The order of levels in a three-term power-law potential in two dimensions

(a) A particle in two dimensions has H = −∇² + V with V = r² − 10/r + 5/r² (ħ²/2m = 1). Let E(n, ℓ) be the level with n radial nodes and angular momentum ℓ ≥ 0. Place E(1, 2) among the nodeless levels E(0, ℓ).
(b) As in (a), with V = r² − 16/r + 5/r².

Bounds are rounded outwards (lower ones down, upper ones up). Percentages come from the rounded numbers as printed.

(a) Sector ℓ = 2. Writing ψ = r²e^(2iθ)f(r) makes f a radial function in 6 dimensions, with ∇²f = f″ + 5f′/r and weight r⁵. Let ξ = P exp(−∫W dr) have one node. States that vanish at ξ's node form a subspace of codimension one, on which Barta's argument works on each side, so E(1, 2) ≥ inf U with U = Hξ/ξ = V + div W − W² + (2WP′ − ∇²P)/P and div W = W′ + 5W/r. W is chosen to cancel the pole, and primes mean d/dr. Take P = r − 8/5 and W = 125r/128. Then
  2WP′ − ∇²P = 125r/64 − 5/r = (125/64 + 25/(8r))(r − 8/5)
  V + div W − W² = 759r²/16384 + 375/64 − 10/r + 5/r²
  U = 759r²/16384 + 125/16 − 55/(8r) + 5/r²
  r²(U − 11/2) = 759r⁴/16384 + 37r²/16 − 55r/8 + 5 = (r − 4/3)²(759r²/16384 + 253r/2048 + 2365/1024) + (1/4)(r − 539/288)² + 6119/331776 ≥ 0
so E(1, 2) ≥ 11/2 = 5.5.

Take φ = r^(7/2) e^(−4r) and the orthogonal χ = (r − 13/8)φ. Matrix elements are taken as (g, Hh) = ∫(g′h′ + Vgh). Averaging over the normalized φ², ⟨rⁿ⁺¹⟩/⟨rⁿ⟩ = (n + 13)/8, so ⟨1/r²⟩ = 16/33, ⟨1/r⟩ = 2/3, ⟨r⟩ = 13/8, ⟨r²⟩ = 91/32, ⟨r³⟩ = 1365/256 and ⟨r⁴⟩ = 1365/128. Then
  (φ, Hφ) = ⟨r² + 16 − 38/r + 69/(4r²)⟩ = 91/32 + 16 − 76/3 + 92/11 = 1979/1056
  (φ, Hχ) = ⟨r³ − 13r²/8 + 16r − 68 + 165/(2r) − 897/(32r²)⟩ = 1365/256 − 1183/256 + 26 − 68 + 55 − 299/22 = 169/1408
  (χ, Hχ) = ⟨r⁴ − 13r³/4 + 1193r²/64 − 98r + 204 − 5369/(32r) + 11661/(256r²)⟩ = 1365/128 − 17745/1024 + 108563/2048 − 637/4 + 204 − 5369/48 + 3887/176 = 89569/67584
  ‖χ‖² = ⟨r² − 13r/4 + 169/64⟩ = 91/32 − 169/32 + 169/64 = 13/64
The Ritz values solve (E − 1979/1056)(E − 89569/13728) = 2197/30976, so E(0, 2) ≤ 1201/286 − √((31921/13728)² + 2197/30976) < 1.86 and E(1, 2) ≤ 1201/286 + √((31921/13728)² + 2197/30976) < 6.54.

Sector ℓ = 3, where ψ = r³f(r) times a harmonic and the weight is r⁷. Take f = φ = r³ e^(−4r), so that f′/φ = 3/r − 4. Averaging over the normalized φ², ⟨rⁿ⁺¹⟩/⟨rⁿ⟩ = (n + 14)/8, so ⟨1/r²⟩ = 16/39, ⟨1/r⟩ = 8/13 and ⟨r²⟩ = 105/32. Then
  kinetic = ⟨16 − 24/r + 9/r²⟩ = 16 − 192/13 + 48/13 = 64/13
  potential = ⟨r² − 10/r + 5/r²⟩ = 105/32 − 80/13 + 80/39 = −1025/1248
and E(0, 3) ≤ 64/13 − 1025/1248 = 5119/1248 < 4.11.

Sector ℓ = 5, where ψ = r⁵f(r) times a harmonic and the weight is r¹¹. Here H ≥ inf U with U = V + div W − W² and div W = W′ + 11W/r. For W = 2,
  div W = 22/r and W² = 4
  U = r² − 4 + 12/r + 5/r²
  r²(U − 36/5) = r⁴ − 56r²/5 + 12r + 5 = r(r − 2)²(r + 4) + (4/5)(r − 5/2)² ≥ 0
so E(0, 5) ≥ 36/5 = 7.2.

So E(0, 3) < E(1, 2) < E(0, 5), with 5.50 ≤ E(1, 2) ≤ 6.54, a width of 23% of its numerical height above E(0, 2). These bounds don't place E(0, 4). Numerically (uncertified), E(1, 2) ≈ 6.372, E(0, 2) ≈ 1.789, E(0, 3) ≈ 4.053, E(0, 4) ≈ 6.333 and E(0, 5) ≈ 8.577.

(b) Sector ℓ = 2. Writing ψ = r²e^(2iθ)f(r) makes f a radial function in 6 dimensions, with ∇²f = f″ + 5f′/r and weight r⁵. Take P = r − 4/3 and W = 11r/12 + 47/72. Then
  2WP′ − ∇²P = 11r/6 + 47/36 − 5/r = (11/6 + 15/(4r))(r − 4/3)
  V + div W − W² = 23r²/144 − 517r/432 + 26303/5184 − 917/(72r) + 5/r²
  U = 23r²/144 − 517r/432 + 35807/5184 − 647/(72r) + 5/r²
  r²(U − 5/3) = 23r⁴/144 − 517r³/432 + 27167r²/5184 − 647r/72 + 5 = (r − 4/3)²[(23/144)(r − 111/46)² + 2641/3312] + (169/144)(r − 50/39)² ≥ 0
so E(1, 2) ≥ 5/3 > 1.66.

Take φ = r³ e^(−4r) and the orthogonal χ = (r − 3/2)φ. Averaging over the normalized φ², ⟨rⁿ⁺¹⟩/⟨rⁿ⟩ = (n + 12)/8, so ⟨1/r²⟩ = 32/55, ⟨1/r⟩ = 8/11, ⟨r⟩ = 3/2, ⟨r²⟩ = 39/16, ⟨r³⟩ = 273/64 and ⟨r⁴⟩ = 4095/512. Then
  (φ, Hφ) = ⟨r² + 16 − 40/r + 14/r²⟩ = 39/16 + 16 − 320/11 + 448/55 = −2207/880
  (φ, Hχ) = ⟨r³ − 3r²/2 + 16r − 68 + 77/r − 21/r²⟩ = 273/64 − 117/32 + 24 − 68 + 56 − 672/55 = 1377/3520
  (χ, Hχ) = ⟨r⁴ − 3r³ + 73r²/4 − 96r + 189 − 141/r + 63/(2r²)⟩ = 4095/512 − 819/64 + 2847/64 − 144 + 189 − 1128/11 + 1008/55 = 13161/28160
  ‖χ‖² = ⟨r² − 3r + 9/4⟩ = 39/16 − 9/2 + 9/4 = 3/16
The Ritz values solve (E + 2207/880)(E − 4387/1760) = 632043/774400, so E(0, 2) ≤ −27/3520 − √((8801/3520)² + 632043/774400) < −2.66 and E(1, 2) ≤ −27/3520 + √((8801/3520)² + 632043/774400) < 2.66.

Sector ℓ = 3, where ψ = r³f(r) times a harmonic and the weight is r⁷. Take f = φ = r⁴ e^(−5r), so that f′/φ = 4/r − 5. Averaging over the normalized φ², ⟨rⁿ⁺¹⟩/⟨rⁿ⟩ = (n + 16)/10, so ⟨1/r²⟩ = 10/21, ⟨1/r⟩ = 2/3 and ⟨r²⟩ = 68/25. Then
  kinetic = ⟨25 − 40/r + 16/r²⟩ = 25 − 80/3 + 160/21 = 125/21
  potential = ⟨r² − 16/r + 5/r²⟩ = 68/25 − 32/3 + 50/21 = −974/175
and E(0, 3) ≤ 125/21 − 974/175 = 29/75 < 0.39.

Sector ℓ = 4, where ψ = r⁴f(r) times a harmonic and the weight is r⁹. Here H ≥ inf U with U = V + div W − W² and div W = W′ + 9W/r. For W = 11r/12 + 5/6,
  div W = 55/6 + 15/(2r) and W² = 121r²/144 + 55r/36 + 25/36
  U = 23r²/144 − 55r/36 + 305/36 − 17/(2r) + 5/r²
  r²(U − 73/24) = 23r⁴/144 − 55r³/36 + 391r²/72 − 17r/2 + 5 = (r − 3)²[(23/144)(r − 41/23)² + 17/414] + (1/36)(r − 3/2)² ≥ 0
so E(0, 4) ≥ 73/24 > 3.04.

So E(0, 3) < E(1, 2) < E(0, 4), with 1.66 ≤ E(1, 2) ≤ 2.66, a width of 19% of its numerical height above E(0, 2). Numerically (uncertified), E(1, 2) ≈ 2.510, E(0, 2) ≈ −2.807, E(0, 3) ≈ 0.274 and E(0, 4) ≈ 3.105.